Lehmann's bounds on four ¹A₁ levels of H₅³⁺ (zigzag, R = 1.25 bohr)

Two electrons move in the continuum around fixed nuclei: H(1), H(2), H(3), H(4) and H(5) form a planar zigzag with bonds R and angles of 120°, where R = 1.25. In atomic units Ĥ = h₁ + h₂ + 1/r₁₂, with h = −∇²/2 − 1/r_H(1) − 1/r_H(2) − 1/r_H(3) − 1/r_H(4) − 1/r_H(5). Energies omit the nuclear repulsion, 4·1/1.25 + 3·1/2.165 + 2·1/3.307 + 1/4.33 ≈ 5.421. The point group is C2v, with H(1) at (0, −2.17, −0.25), H(2) at (0, −1.08, 0.38) and H(3) at (0, 0, −0.25) and the others placed by symmetry. In the sector ¹A₁ (totally symmetric), the levels are E₀ ≤ E₁ ≤ …, with each multiplet counted once. Enclose the lowest few together.

Energy bounds are rounded outwards (lower ones and ρ down, upper ones up), and certified gaps are rounded up. Heights above E₀ and their percentages come from the printed bounds.

The states of h below −0.662 are counted by the eigenvalues above 1 of its Birman–Schwinger kernel. Expanding that in 1425 Sturmians, with a bound on the rest, shows that eigenvalue number 26 is at most 0.976, so there are only 25: 10×a₁ + 7×b₂ + 5×b₁ + 3×a₂. Gaussian orbitals |i⟩ approximate those, and 5×a₁ + 2×b₁ + 3×b₂ + a₂ more allow for correlation. Bounds on their residuals prove h ≥ Σ eᵢ|i⟩⟨i| − 0.662(1 − P), where P projects on all 36. These are the main ones used below, with their radius about the centre of charge, their mean inverse distance from each kind of centre (which shows where they sit) and their e:

orbital | √⟨r²⟩ | ⟨1/r_H(1)⟩ | ⟨1/r_H(2)⟩ | ⟨1/r_H(3)⟩ | e
1a₁ | 1.28 | 0.52 | 0.89 | 1.16 | −3.0291
1b₂ | 1.83 | 0.67 | 0.85 | 0.65 | −2.4959
2a₁ | 2.21 | 0.73 | 0.59 | 0.76 | −1.9142
3a₁ | 1.97 | 0.43 | 0.59 | 0.67 | −1.7515
4a₁ | 2.8 | 0.35 | 0.44 | 0.46 | −1.2991
5a₁ | 3.1 | 0.31 | 0.37 | 0.39 | −1.0401
6a₁ | 3.8 | 0.30 | 0.36 | 0.43 | −0.9715

Without repulsion a configuration has its bare energy, the sum of its e. A state with an electron outside P is only known to lie above −3.0291 − 0.662 = −3.6911, a ceiling on every bound from these orbitals. Bazley's projection restores part of the repulsion: by Cauchy–Schwarz, 1/r₁₂ is at least the operator that is (Q r₁₂ Q)⁻¹ on a set Q of configurations and 0 elsewhere, so that replacement lowers every level.

Alone in Q, a configuration is lifted by 1/⟨r₁₂⟩, which is less than its true ⟨1/r₁₂⟩, while the others stay at their bare energies. The lowest few are:

sector | configuration | bare | ⟨r₁₂⟩ | bare + 1/⟨r₁₂⟩ | ⟨1/r₁₂⟩
¹A₁ | (1a₁)² | −3.0291 − 3.0291 = −6.0582 | 1.637 | −5.45 | 0.809
¹A₁ | (1b₂)² | −2.4959 − 2.4959 = −4.9918 | 2.297 | −4.56 | 0.643
¹A₁ | 1a₁ 2a₁ | −3.0291 − 1.9142 = −4.9433 | 2.243 | −4.50 | 0.676
¹A₁ | 1a₁ 3a₁ | −3.0291 − 1.7515 = −4.7806 | 1.999 | −4.28 | 0.656
¹A₁ | 1a₁ 4a₁ | −3.0291 − 1.2991 = −4.3282 | 2.874 | −3.98 | 0.446
¹A₁ | 1a₁ 5a₁ | −3.0291 − 1.0401 = −4.0692 | 3.122 | −3.75 | 0.383
¹A₁ | 1a₁ 6a₁ | −3.0291 − 0.9715 = −4.0006 | 3.713 | −3.73 | 0.376

That projection supplies a ρ ≤ Eₙ. Take the lowest n Ritz functions ψ of K correlated Gaussians, with upper bounds λ and residuals r = (Ĥ − λ)ψ. If their matrix of (Ĥ − x)(Ĥ − ρ) has k negative eigenvalues, then at least k levels lie between x and ρ, so Eₙ₋ₖ > x. That is Lehmann's bound. Even with half its kinetic energy, h is certified to stay above −3.8. So with T the electrons' kinetic energy and any s > 0, Ĥ + c ≥ (T + s)/2 for c = 7.6 + s/2. Dividing the product by Ĥ + c gives a weighted bound, in which (ρ + c)μ takes the place of ‖r‖² when x is near λ, for a certified μ ≥ 2⟨r|(T + s)⁻¹|r⟩. For comparison, "one by one" estimates the gap from applying that to single functions from the top down, each taking as its ρ the better of the result for the level above and Bazley's bound on it.

¹A₁ has 15·16/2 (a₁⊗a₁) + 10·11/2 (b₂⊗b₂) + 7·8/2 (b₁⊗b₁) + 4·5/2 (a₂⊗a₂) = 213 configurations. With Q made from the lowest orbitals:

orbitals | size of Q | E₀ ≥ | E₁ ≥ | E₂ ≥ | E₃ ≥ | E₄ ≥
1 | 1 | −5.4475 | −4.9918 | −4.9433 | −4.7806 | −4.3282
2 | 2 | −5.4318 | −4.9433 | −4.7806 | −4.5176 | −4.3282
3 | 4 | −5.4160 | −4.7806 | −4.5620 | −4.3351 | −4.3282
4 | 7 | −5.4119 | −4.5616 | −4.3427 | −4.3282 | −4.2645
6 | 10 | −5.4070 | −4.5506 | −4.3406 | −4.3282 | −4.2599
9 | 18 | −5.3998 | −4.5426 | −4.3361 | −4.2565 | −4.0692
13 | 35 | −5.3981 | −4.5405 | −4.3316 | −4.2405 | −3.9610
25 | 104 | −5.3929 | −4.5337 | −4.3161 | −4.2378 | −3.9522
30 | 154 | −5.3857 | −4.5254 | −4.2963 | −4.2209 | −3.9501
36 | 213 | −5.3761 | −4.5146 | −4.2869 | −4.2161 | −3.9380

Take n = 4, ρ = −3.938, s = 2 and c = 8.6. In brackets is each Ritz value's gap to its weighted lower bound, with both rounded outwards:

K | λ₀ | λ₁ | λ₂ | λ₃ | seconds
8 | −5.290 (1.550) | −4.395 (2.023) | −4.132 (1.581) | −4.061 (1.433) | 0.2
16 | −5.320 (0.252) | −4.451 (1.059) | −4.208 (1.036) | −4.135 (0.887) | 0.4
32 | −5.343 (0.050) | −4.477 (0.459) | −4.240 (0.421) | −4.168 (0.403) | 1
64 | −5.348 (0.015) | −4.486 (0.046) | −4.251 (0.127) | −4.186 (0.147) | 3.4
128 | −5.3496 (0.0032) | −4.488 (0.011) | −4.254 (0.024) | −4.190 (0.033) | 12
256 | −5.34996 (0.00044) | −4.4887 (0.0016) | −4.2552 (0.0038) | −4.1907 (0.0054) | 49

At K = 256, the certified gaps compare with the estimates from the matrix's diagonal alone:

level | ‖r‖²/(ρ − λ) | unweighted gap | μ(ρ + c)/(ρ − λ) | weighted gap | one by one
E₀ | 0.106/1.41196 ≈ 0.075 | 0.076 | 0.000128·4.662/1.41196 ≈ 0.00042 | 0.00044 | 0.00061
E₁ | 0.110/0.5507 ≈ 0.20 | 0.21 | 0.000185·4.662/0.5507 ≈ 0.0016 | 0.0016 | 0.0037
E₂ | 0.115/0.3172 ≈ 0.36 | 0.37 | 0.000249·4.662/0.3172 ≈ 0.0037 | 0.0038 | 0.019
E₃ | 0.0944/0.2527 ≈ 0.37 | 0.37 | 0.000288·4.662/0.2527 ≈ 0.0053 | 0.0054 | 0.0053

level | leading configurations (uncertified) | best enclosure | height above E₀
E₀ | (1a₁)² 92% | [−5.35040, −5.34996] | —
E₁ | (1b₂)² 57%, 1a₁ 2a₁ 32% | [−4.4903, −4.4887] | [0.85966, 0.86170] (±0.12%)
E₂ | 1a₁ 2a₁ 35%, 1a₁ 3a₁ 33% | [−4.2590, −4.2552] | [1.09096, 1.09520] (±0.19%)
E₃ | 1a₁ 3a₁ 58%, 1a₁ 2a₁ 22% | [−4.1961, −4.1907] | [1.15386, 1.15970] (±0.25%)